Positive operators on two qubits: is AB + BA ≥ 0?

X, Y, Z are Pauli matrices, and a string is a product of them. Show that A and B are nonnegative, and decide whether AB + BA ≥ 0, as it would be for numbers.
  (a) A = 5 + 4X₂ + 3Z₂; B = 4 − X₁X₂ − 2Z₁X₂ − X₁Z₂
  (b) A = 6 + 4X₂ − 4Z₂; B = 7 + 4X₁X₂ − 3Z₁X₂ − 2X₁Z₂
  (c) A = 3 + 2X₂ − 2Z₂; B = 7 − 2X₁X₂ + 4Z₁X₂ − 2X₁Z₂
  (d) A = 3 + 2X₂ − Z₂; B = 5 + X₁X₂ + Z₁X₂ + 3X₁Z₂

Bounds are rounded outwards (lower ones down, upper ones up).

(a) A sum Σ aP of mutually anticommuting strings squares to Σ a², so it is at least −√(Σ a²). Splitting the terms into such groups,
  4X₂ + 3Z₂ ≥ −√(16 + 9) = −5
and A ≥ 0. Likewise
  −X₁X₂ − 2Z₁X₂ ≥ −√(1 + 4) = −√5
  −X₁Z₂ ≥ −1
and B ≥ 3 − √5 ≥ 0.76. If A and B commuted, that would settle it. But AB − BA = 2iX₁Y₂ − 12iZ₁Y₂.

Anticommuting pairs drop out of the symmetric product: AB + BA = 40 − 14X₁ − 16Z₁ + 32X₂ + 24Z₂ − 10X₁X₂ − 20Z₁X₂ − 10X₁Z₂. The question is whether M = AB + BA = 40 + 2H is nonnegative, where H = −7X₁ − 8Z₁ + 16X₂ + 12Z₂ − 5X₁X₂ − 10Z₁X₂ − 5X₁Z₂.

Take the state (unnormalized, with Z = 1 on ↑):
  |↑↑⟩ − 6|↑↓⟩ − 2|↓↑⟩ + 3|↓↓⟩ on sites 1 and 2, with ⟨X₁⟩ = ⟨Z₂⟩ = −4/5, ⟨Z₁⟩ = 12/25, ⟨X₂⟩ = −12/25, ⟨X₁X₂⟩ = 3/5, ⟨X₁Z₂⟩ = 16/25, ⟨Z₁X₂⟩ = 0
This gives ⟨H⟩ = −7·(−4/5) − 8·(12/25) + 16·(−12/25) + 12·(−4/5) − 5·(3/5) − 5·(16/25) = −21.72. Then ⟨M⟩ = 40 + 2·(−21.72) = −3.44, so the inequality is false. M's least eigenvalue (uncertified) is about −3.603.

(b) Grouping the terms,
  4X₂ − 4Z₂ ≥ −√(16 + 16) = −4√2
and A ≥ 6 − 4√2 ≥ 0.34. Likewise
  4X₁X₂ − 3Z₁X₂ ≥ −√(16 + 9) = −5
  −2X₁Z₂ ≥ −2
and B ≥ 0. But AB − BA = −16iX₁Y₂ + 24iZ₁Y₂.

Now AB + BA = 84 + 48X₁ − 24Z₁ + 56X₂ − 56Z₂ + 48X₁X₂ − 36Z₁X₂ − 24X₁Z₂. The question is whether M = AB + BA = 84 + 4H is nonnegative, where H = 12X₁ − 6Z₁ + 14X₂ − 14Z₂ + 12X₁X₂ − 9Z₁X₂ − 6X₁Z₂.

Take the state:
  5|↑↑⟩ + |↓↑⟩ − 2|↓↓⟩ on sites 1 and 2, with ⟨X₁⟩ = ⟨X₁Z₂⟩ = 1/3, ⟨Z₁⟩ = 2/3, ⟨X₂⟩ = −2/15, ⟨Z₂⟩ = 11/15, ⟨X₁X₂⟩ = −2/3, ⟨Z₁X₂⟩ = 2/15
This gives ⟨H⟩ = 12·(1/3) − 6·(2/3) + 14·(−2/15) − 14·(11/15) + 12·(−2/3) − 9·(2/15) − 6·(1/3) = −70/3 ≤ −23.3333. Then ⟨M⟩ = 84 + 4·(−70/3) = −28/3 ≤ −9.3333, so the inequality is false. M's least eigenvalue is about −9.466.

(c) Grouping the terms,
  2X₂ − 2Z₂ ≥ −√(4 + 4) = −2√2
and A ≥ 3 − 2√2 ≥ 0.17. Likewise
  −2X₁X₂ + 4Z₁X₂ ≥ −√(4 + 16) = −2√5
  −2X₁Z₂ ≥ −2
and B ≥ 5 − 2√5 ≥ 0.52. But AB − BA = 16iX₁Y₂ − 16iZ₁Y₂.

Now AB + BA = 42 + 16Z₁ + 28X₂ − 28Z₂ − 12X₁X₂ + 24Z₁X₂ − 12X₁Z₂. The question is whether M = AB + BA = 42 + 4H is nonnegative, where H = 4Z₁ + 7X₂ − 7Z₂ − 3X₁X₂ + 6Z₁X₂ − 3X₁Z₂.

Take the state:
  4|↑↑⟩ − 2|↑↓⟩ + 4|↓↑⟩ + |↓↓⟩ on sites 1 and 2, with ⟨Z₁⟩ = 3/37, ⟨X₂⟩ = ⟨X₁X₂⟩ = −8/37, ⟨Z₂⟩ = 27/37, ⟨X₁Z₂⟩ = 36/37, ⟨Z₁X₂⟩ = −24/37
This gives ⟨H⟩ = 4·(3/37) + 7·(−8/37) − 7·(27/37) − 3·(−8/37) + 6·(−24/37) − 3·(36/37) = −461/37 ≤ −12.4594. Then ⟨M⟩ = 42 + 4·(−461/37) = −290/37 ≤ −7.8378, so the inequality is false. M's least eigenvalue is about −7.946.

(d) Grouping the terms,
  2X₂ − Z₂ ≥ −√(4 + 1) = −√5
and A ≥ 3 − √5 ≥ 0.76. Likewise
  X₁X₂ + 3X₁Z₂ ≥ −√(1 + 9) = −√10
  Z₁X₂ ≥ −1
and B ≥ 4 − √10 ≥ 0.83. But AB − BA = −14iX₁Y₂ − 2iZ₁Y₂.

Now AB + BA = 30 − 2X₁ + 4Z₁ + 20X₂ − 10Z₂ + 6X₁X₂ + 6Z₁X₂ + 18X₁Z₂. The question is whether M = AB + BA = 30 + 2H is nonnegative, where H = −X₁ + 2Z₁ + 10X₂ − 5Z₂ + 3X₁X₂ + 3Z₁X₂ + 9X₁Z₂.

Take the state:
  3|↑↑⟩ − 2|↑↓⟩ − |↓↑⟩ − |↓↓⟩ on sites 1 and 2, with ⟨X₁⟩ = ⟨X₁X₂⟩ = −2/15, ⟨Z₁⟩ = 11/15, ⟨X₂⟩ = ⟨X₁Z₂⟩ = −2/3, ⟨Z₂⟩ = 1/3, ⟨Z₁X₂⟩ = −14/15
This gives ⟨H⟩ = 2/15 + 2·(11/15) + 10·(−2/3) − 5·(1/3) + 3·(−2/15) + 3·(−14/15) + 9·(−2/3) = −239/15 ≤ −15.9333. Then ⟨M⟩ = 30 + 2·(−239/15) = −28/15 ≤ −1.8666, so the inequality is false. M's least eigenvalue is about −1.954.